A random-field ferromagnet on the square lattice, repeating every 36 sites

The infinite square lattice consists of the integer points (x, y), with metric R² = x² + y². Spins σ = ±1 have H = −Σ J σσ′ − Σ η σ, with bonds on the pairs at R² = 1. The couplings have periods (6,0) and (0,6). Counting x from 0 along each row, the rows y = 0 to 5 of a cell are abcdef, ghijkl, mnopqr, stuvwx, yzABCD, FGKLMN. Two letters name a bond, which may cross into the next cell. Unless listed, J = 1 and η = 0.

Sample 1: η = −1 on p, F, M; η = 1 on a, e, x, B; η = −2 on o, N; η = 2 on c, d, z; η = −3 on i, q, C; η = 3 on b, w, A, D; η = −4 on k, n, y, G; η = 4 on g, h, u, K.
Sample 2: η = −1 on e, m, r, D, L; η = 1 on h, k, t; η = −2 on a, c, g, l, p; η = 2 on q, z; η = −3 on d, B, F, G, M; η = 3 on i, v; η = −4 on s, x, y, A, C, N; η = 4 on b, n.
Sample 3: η = 1 on j, L; η = −2 on g, y; η = 2 on D; η = −3 on e, F; η = 3 on C; η = −4 on l, B, G; η = 4 on c, f.
Sample 4: η = −1 on L, N; η = 1 on k, u; η = −2 on l, K; η = 2 on G; η = −3 on b, x; η = 3 on m; η = −4 on e, z, F; η = 4 on n, p.

Bound each sample's ground-state energy per cell, E₀, over all configurations of the infinite lattice.

Per cell, E = −S + 2W, where S is the sum of the strengths |J| and |η|, and W is that sum over the broken (positive) terms. A path of bonds between opposite fields, written [a…b], must break a bond or an end's field. If such paths are weighted so that those through each term add to at most its strength, their total weight is at most W. Those tried here repeat no letter and have at most 6 terms.

Sample 1 has S = 142. Its shortest candidates have 3 terms ([BC], [CD], [DN], [GK], [aF], [bG], [ci], [eM], [ek], [hi], [hn], [ou], [qw], [wC], [yD], [yz], [zG]), and the best weights give W ≥ 16. Breaking aF, bG, ci, hi, hn, ou, qw, wC, yz, yD, zG, BC, CD, DN, GK, e in every cell (a single letter is a field) would pay for these, but gives [afN] no break. Allowing up to 4, 5 terms (83, 287 candidates) gives 49/2, 26.
The certificate puts weight 1 on [bG], [ci], [eM], [hn], [hi], [ou], [qw], [wC], [yz], [yD], [zG], [BC], [CD], [GK], [aFy], [djk], [dek], [gmn], [glk], [ntu], [pvu], [xsy], [DNF], [bafN], [qrxw], [KLMN]. So E₀ ≥ −142 + 2·26 = −90.
Setting σ = −1 only on i, j, k, n, o, p, q, y, C, F, G, M, N breaks aF, bG, ci, dj, ek, eM, fN, hi, hn, kl, mn, nt, ou, pv, qr, qw, sy, wC, yz, yD, zG, BC, CD, DN, GK, LM, so W = 26 and E₀ = −90. The shortest paths proved 62% of W.

Sample 2 has S = 147. Its shortest candidates have 3 terms ([ab], [bG], [bc], [ci], [ek], [gh], [kl], [mn], [pq], [pv], [qr], [st], [vB], [yz], [zA], [zG]), and the best weights give W ≥ 14. Breaking ab, bc, bG, ci, gh, mn, pq, pv, qr, st, vB, k, z in every cell would pay for these, but gives [dji] no break. Allowing up to 4, 5 terms (75, 269 candidates) gives 18, 19.
The certificate puts weight 1 on [ab], [bG], [bc], [ci], [ek], [gh], [mn], [pv], [qr], [vB], [yz], [zG], [dji], [nts], [nop], [qwx], [tzA], [vwC], [iouA]. So E₀ ≥ −147 + 2·19 = −109.
Setting σ = +1 only on b, h, i, n breaks ab, bc, bG, ci, gh, ij, io, mn, no, nt, k, q, t, v, z, so W = 19 and E₀ = −109. The shortest paths proved 74% of W.

Sample 3 has S = 109. Its shortest candidates have 3 terms ([BC], [BL], [ef], [fl], [yD]), and the best weights give W ≥ 5. Breaking ef, fl, yD, BC, BL in every cell would pay for these, but gives [cKG] no break. Allowing up to 4, 5 terms (23, 65 candidates) gives 12, 15.
The certificate puts weight 1 on [ef], [fl], [yD], [BL], [BC], [cKG], [cde], [cbG], [eMC], [fNF], [fag], [jkl], [cihg], [ysxD], [BvwC]. So E₀ ≥ −109 + 2·15 = −79.
Setting σ = +1 only on c breaks bc, cd, ci, cK, f, j, C, D, L, so W = 15 and E₀ = −79. The shortest paths proved 33% of W.

Sample 4 has S = 111. Its shortest candidates have 3 terms ([FG], [GK], [bG], [ek], [kl], [zG]), and the best weights give W ≥ 3. Breaking k, G in every cell would pay for these, but gives [bhn] no break. Allowing up to 4, 5, 6 terms (17, 68, 219 candidates) gives 9, 12, 14.
The certificate puts weight 1 on [kl], [zG], [FG], [bhn], [lgm], [msx], [mrx], [ntz], [ekqp], [edjp], [pvwx], [uvBL], [bcion], [pouAK]. So E₀ ≥ −111 + 2·14 = −83.
Setting σ = +1 only on m, n, o, p breaks gm, hn, io, jp, mr, ms, nt, ou, pq, pv, k, u, G, so W = 14 and E₀ = −83. The shortest paths proved 21% of W.

All this took 0.2 s, with the cell's paths already listed.